Temple's bound for an excited level of the bare nuclei of B₂H₆ with one electron, B₂H₆¹⁵⁺

Nucleus 1 (charge 5) is at (0,0,1.65); nucleus 2 (charge 5) is at (0,0,−1.65); nuclei 3,4 (charge 1) are at height z = 0, 1.85 from the z axis, at azimuths 90° and 270°; nuclei 5,6 (charge 1) are at height z = 2.75, 1.95 from the z axis, at azimuths 0° and 180°; nuclei 7,8 (charge 1) are at height z = −2.75, 1.95 from the z axis, at azimuths 0° and 180°. They are held fixed. An electron in ℝ³, at distances r₁, …, r₈ from them, has H = −½Δ − 5/r₁ − 5/r₂ − 1/r₃ − … − 1/r₈ in atomic units. We enclose the lowest level E that transforms like z under D₂h, about the centroid, from a trial function's mean ⟨H⟩ and variance σ².

Bounds are rounded outwards (lower ones down, upper ones up), and gaps come from the printed numbers. Each basis's ⟨H⟩ and Eckart's numerator are rounded up, and ρ and Eckart's denominator down.

The point group D₂h makes the sites within {1,2}, {3,4} and {5–8} equivalent. The distances, which the sums use unrounded, are
site | to 1 | to 2 | to 3 | to 4 | to 5 | to 6 | to 7 | to 8 | others' charge/distance, summed
1 | 0 | 3.3 | 2.48 | 2.48 | 2.24 | 2.24 | 4.81 | 4.81 | 3.63
3 | 2.48 | 2.48 | 0 | 3.7 | 3.85 | 3.85 | 3.85 | 3.85 | 5.34
5 | 2.24 | 4.81 | 3.85 | 3.85 | 0 | 3.9 | 5.5 | 6.74 | 4.38

All trial functions below have E's symmetry. If ρ is at most the next level of that symmetry, then ⟨(H−E)(H−ρ)⟩ ≥ 0, so E ≥ ⟨H⟩ − σ²/(ρ − ⟨H⟩) once ⟨H⟩ < ρ. Birman–Schwinger with N Sturmian shells on each of the 8 sites and a bounded tail certifies these floors under the first three such levels:
N | lowest | second | third | time
2 | −37.6 | −19.1 | −19.1 | 40 ms
4 | −26.0 | −11.1 | −11.1 | 40 ms
6 | −21.6 | −8.60 | −8.41 | 60 ms
8 | −19.4 | −7.78 | −7.34 | 0.2 s
12 | −17.5 | −7.24 | −6.74 | 1.0 s
15 | −16.91 | −7.084 | −6.627 | 4.6 s
So take ρ = −7.09.

As a first trial function u, add up
2e^(−2rᵢ²) + 10e^(−10rᵢ²) + 8e^(−60rᵢ²) for i = 1, and its negative for i = 2.
With T = −½Δ and V = T − H, normalized u has ⟨T⟩ = 11.75, ⟨V⟩ = 27.71, ‖Tu‖² = 481, 2⟨Tu,Vu⟩ = 1364 and ⟨V²⟩ = 1282. So ⟨H⟩ is in [−15.97, −15.96] and σ² = ‖Hu‖² − ⟨H⟩² ≈ 481 − 1364 + 1282 − 255, from unrounded integrals, is at most 145, which gives E ≥ −15.97 − 145/8.87 ≥ −32.4.

Now give each site Gaussians with exponents 0.2×2.5ʲ, j = 0–32 for s, 0–16 for p, 0–7 for d and 2–5 for f, and keep their combinations of that symmetry; the interval integrals take 49 s. Temple uses the Ritz vector, and Lehmann's bound is Temple's maximized over the basis, which grows in j or in angular momentum, whichever gives the smaller σ². The split is the percentage of σ² within 0.025 of a site, from 0.025 to 0.25, and beyond 0.25 (uncertified).
basis | size | ⟨H⟩ | σ² ≤ | split | Temple | Lehmann | its gap/(−E)
s, j≤4 | 10 | −14.79 | 150 | 38/54/8 | −34.3 | −19.2 | 27%
s, j≤7 | 16 | −16.08 | 122 | 87/13/<1 | −29.7 | −19.0 | 18%
s, j≤11 | 24 | −16.13 | 24.9 | 99/1/<1 | −18.9 | −17.6 | 9.1%
s, j≤16 | 34 | −16.130 | 2.62 | 99/<1/1 | −16.42 | −16.40 | 1.7%
s, j≤21 | 44 | −16.1308 | 0.280 | 95/<1/5 | −16.162 | −16.161 | 0.19%
s, j≤26 | 54 | −16.13080 | 0.0415 | 65/4/31 | −16.1354 | −16.1354 | 0.029%
s, j≤32 | 66 | −16.13080 | 0.0166 | 11/10/79 | −16.1327 | −16.1326 | 0.011%
sp, j≤32 | 134 | −16.131915 | 0.00412 | 46/8/46 | −16.13238 | −16.13234 | 0.0026%
spd, j≤32 | 182 | −16.131931 | 0.00383 | 49/8/43 | −16.13236 | −16.13232 | 0.0024%
spdf, j≤32 | 214 | −16.131933 | 0.00374 | 50/8/42 | −16.13235 | −16.13232 | 0.0024%
In the last row Temple's bound is 0.00374/9.04 ≈ 0.00041 under ⟨H⟩, and beats the Sturmian floor −16.91.

Raising the top exponent from 4768 to 465661 divides σ² by 9.5 and lifts Temple's bound by 2.5, while the unrounded ⟨H⟩ moves by 0.0002. In the row s, j≤4, Lehmann's vector cuts Temple's error, measured from −16.131933, 5.9-fold although only 24% of it is the wanted state; 31% is the last row's second Ritz state, at −6.89.

Leaving out some of the 214 functions moves the two unrounded bounds as follows:
left out | ⟨H⟩ rises by | Lehmann falls by
j>11 | 0.00020 | 1.2
exponents up to 0.5 | 4.6×10⁻⁷ | 3.0×10⁻⁶
p | 0.00092 | 0.00023
d | 1.5×10⁻⁵ | 1.3×10⁻⁵
f | 2.0×10⁻⁶ | 3.6×10⁻⁶
those on {1,2} | 8.2 | 12
those on {3,4} | 5.0×10⁻⁷ | 2.1×10⁻⁶
those on {5–8} | 4.9×10⁻⁷ | 1.8×10⁻⁶

The second level's floor from N = 2, −19.1, is under E itself and can't serve as ρ. With ρ = −11.1 from N = 4, Temple's last gap would be 0.00074 in place of 0.00041. Lehmann's method with two levels under ρ = −6.63 gives E ≥ −16.13230. Its floor for the second level of this symmetry, with the second Ritz value, puts that level in [−6.8924, −6.8851], which is [9.2395, 9.2472] above E. By Eckart's inequality, at most (⟨H⟩ − E)/(ρ − E) ≤ 0.00037/9.04 ≤ 4.1×10⁻⁵ of the last Ritz vector's squared norm lies outside the true state. Altogether −16.1323 ≤ E ≤ −16.131933.